A local average in the hard-core lattice gas on the Lieb lattice

The infinite Lieb lattice has sites A, B and C in each cell (x,y). The bonds are A–B, A–B(−1,0), A–C, A–C(0,−1) and their translates, where a bare letter means cell 0. Each site holds n = 0 or 1 particles. The Boltzmann weight has a factor (1 − nᵢnⱼ) for each bond and (1/3)^nᵢ for each site. Bound ⟨nᵢ⟩ on site A, averaged over the lattice's symmetries, in any periodic Gibbs state.

Bounds are rounded outwards (lower ones down, upper ones up), and the gaps between them come from the printed numbers.

Averaging over lattice symmetries keeps a state Gibbs. In a Gibbs state any finite set of free sites has Boltzmann probabilities given its boundary (the Dobrushin–Lanford–Ruelle equations), but the boundary's distribution is unknown. So any quantity's average lies between its least and greatest conditional mean, and terms that average to zero by symmetry may be added to it first. The tables give these conditional means, with one boundary state for each distinct row of means, and in each ⟨X⟩ is the wanted average. Boundary states that break an exclusion, or leave the free sites no allowed state, cannot occur and are left out.

Let site 0 = A be free, with the boundary 1 = B, 2 = B(−1,0), 3 = C, 4 = C(0,−1). Take X = n₀.
boundary | odds 0:1 | X
0000 | 3:1 | 1/4
0001 | 1:0 | 0
X is least at 0001, so ⟨X⟩ ≥ 0. X is greatest at 0000, so ⟨X⟩ ≤ 1/4.

Let sites 0 = B(−1,0) and 1 = A be free, with the boundary 2 = A(−1,0), 3 = B, 4 = C, 5 = C(0,−1). Take X = n₁, Y = n₀, V = (n₃ + n₄ + n₅)/3 and W = n₂. By symmetry ⟨Y⟩ = ⟨V⟩ and ⟨X⟩ = ⟨W⟩.
boundary | odds 00:01:10 | X | Y | V | W | X − (6/7)(Y − V) + (3/14)(X − W) | X − (10/43)(Y − V) + (5/49)(X − W)
0000 | 3:1:1 | 1/5 | 1/5 | 0 | 0 | 1/14 | 0.174
0001 | 3:0:1 | 0 | 1/4 | 1/3 | 0 | 1/14 | 0.019
0011 | 3:0:1 | 0 | 1/4 | 2/3 | 0 | 0.357 | 0.097
0111 | 3:0:1 | 0 | 1/4 | 1 | 0 | 0.643 | 15/86
1000 | 3:1:0 | 1/4 | 0 | 0 | 1 | 0.089 | 0.173
1001 | 1:0:0 | 0 | 0 | 1/3 | 1 | 1/14 | −0.025
1011 | 1:0:0 | 0 | 0 | 2/3 | 1 | 0.357 | 0.053
1111 | 1:0:0 | 0 | 0 | 1 | 1 | 0.643 | 0.131
X − (6/7)(Y − V) + (3/14)(X − W) is least at 0000, 0001 and 1001, so ⟨X⟩ ≥ 1/14. X − (10/43)(Y − V) + (5/49)(X − W) is greatest at 0111, so ⟨X⟩ ≤ 15/86.

Let sites 0 = B(−1,0), 1 = A and 2 = B be free, with the boundary 3 = A(−1,0), 4 = C, 5 = C(0,−1), 6 = A(1,0). Take X = n₁, Y = (n₀ + n₂)/2, V = (n₄ + n₅)/2 and W = (n₃ + n₆)/2. By symmetry ⟨Y⟩ = ⟨V⟩ and ⟨X⟩ = ⟨W⟩.
boundary | odds 000:001:010:100:101 | X | Y | V | W | X − (3/8)(Y − V) + (1/11)(X − W) | X − (3/16)(Y − V) + (5/34)(X − W)
0000 | 9:3:3:3:1 | 3/19 | 4/19 | 0 | 0 | 39/418 | 183/1292
0001 | 3:0:1:1:0 | 1/5 | 1/10 | 0 | 1/2 | 0.135 | 0.137
0010 | 9:3:0:3:1 | 0 | 1/4 | 1/2 | 0 | 0.094 | 0.047
0011 | 3:0:0:1:0 | 0 | 1/8 | 1/2 | 1/2 | 0.095 | −0.003
0110 | 9:3:0:3:1 | 0 | 1/4 | 1 | 0 | 0.281 | 0.141
0111 | 3:0:0:1:0 | 0 | 1/8 | 1 | 1/2 | 0.283 | 0.091
1001 | 3:0:1:0:0 | 1/4 | 0 | 0 | 1 | 0.182 | 0.140
1011 | 1:0:0:0:0 | 0 | 0 | 1/2 | 1 | 0.097 | −0.053
1111 | 1:0:0:0:0 | 0 | 0 | 1 | 1 | 0.284 | 0.040
X − (3/8)(Y − V) + (1/11)(X − W) is least at 0000, so ⟨X⟩ ≥ 39/418. X − (3/16)(Y − V) + (5/34)(X − W) is greatest at 0000, so ⟨X⟩ ≤ 183/1292.

Using every such identity gives a linear program for the boundary states' probabilities. Each row below adds one set of free sites, which replaces any that it contains. Gaps are relative to |⟨nᵢ⟩|, which is 0.108 at the last row's midpoint.
region added | unknowns | ⟨nᵢ⟩ ≥ | ⟨nᵢ⟩ ≤ | gap | time
each single site | 9 | 0.000 | 0.215 | 199% | <0.01 s
B(−1,0), A | 12 | 0.099 | 0.113 | 13% | <0.01 s
B(−1,0), A, B | 9 | 0.101 | 0.113 | 11% | <0.01 s
C(0,−1), B(−1,0), A | 19 | 0.1073 | 0.1129 | 5.2% | 0.01 s
C(0,−1), B(−1,0), A, B | 12 | 0.1073 | 0.1129 | 5.2% | <0.01 s
C(0,−1), B(−1,0), A, B, C | 6 | 0.1073 | 0.1129 | 5.2% | <0.01 s
C(0,−1), B(−1,0), A, B, C, A(0,1) | 40 | 0.10759 | 0.10807 | 0.44% | 0.02 s
B(−1,0), A, B, C, B(−1,1), A(0,1), B(0,1) | 64 | 0.10773 | 0.10807 | 0.31% | 0.05 s
C(0,−1), B(−1,0), A, B, C, B(−1,1), A(0,1), B(0,1) | 40 | 0.10773 | 0.10807 | 0.31% | 0.05 s
C(0,−1), B(−1,0), A, B, C, B(−1,1), A(0,1), B(0,1), C(0,1) | 24 | 0.10788 | 0.10807 | 0.18% | 0.03 s

In row 10, the range is [0.0981, 0.2106] from one region and its own symmetries alone, [0.1078, 0.1081] with identities between single sites and the same with those between pairs. Using translations as the only lattice symmetry gives [0.1078, 0.1089]. The largest shifts, in total variation, that each neighbour alone can cause in a site's distribution sum to as much as 4×1/4 = 1.00, so Dobrushin's criterion does not apply. With the weight (1/3)^(nᵢ) changed to w^(nᵢ), row 10 gives [0.0749, 0.0750] at w = 1/8, [0.0940, 0.0941] at w = 1/5, [0.1076, 0.1083] at w = 1/2 and [0.0990, 0.1003] at w = 2/3.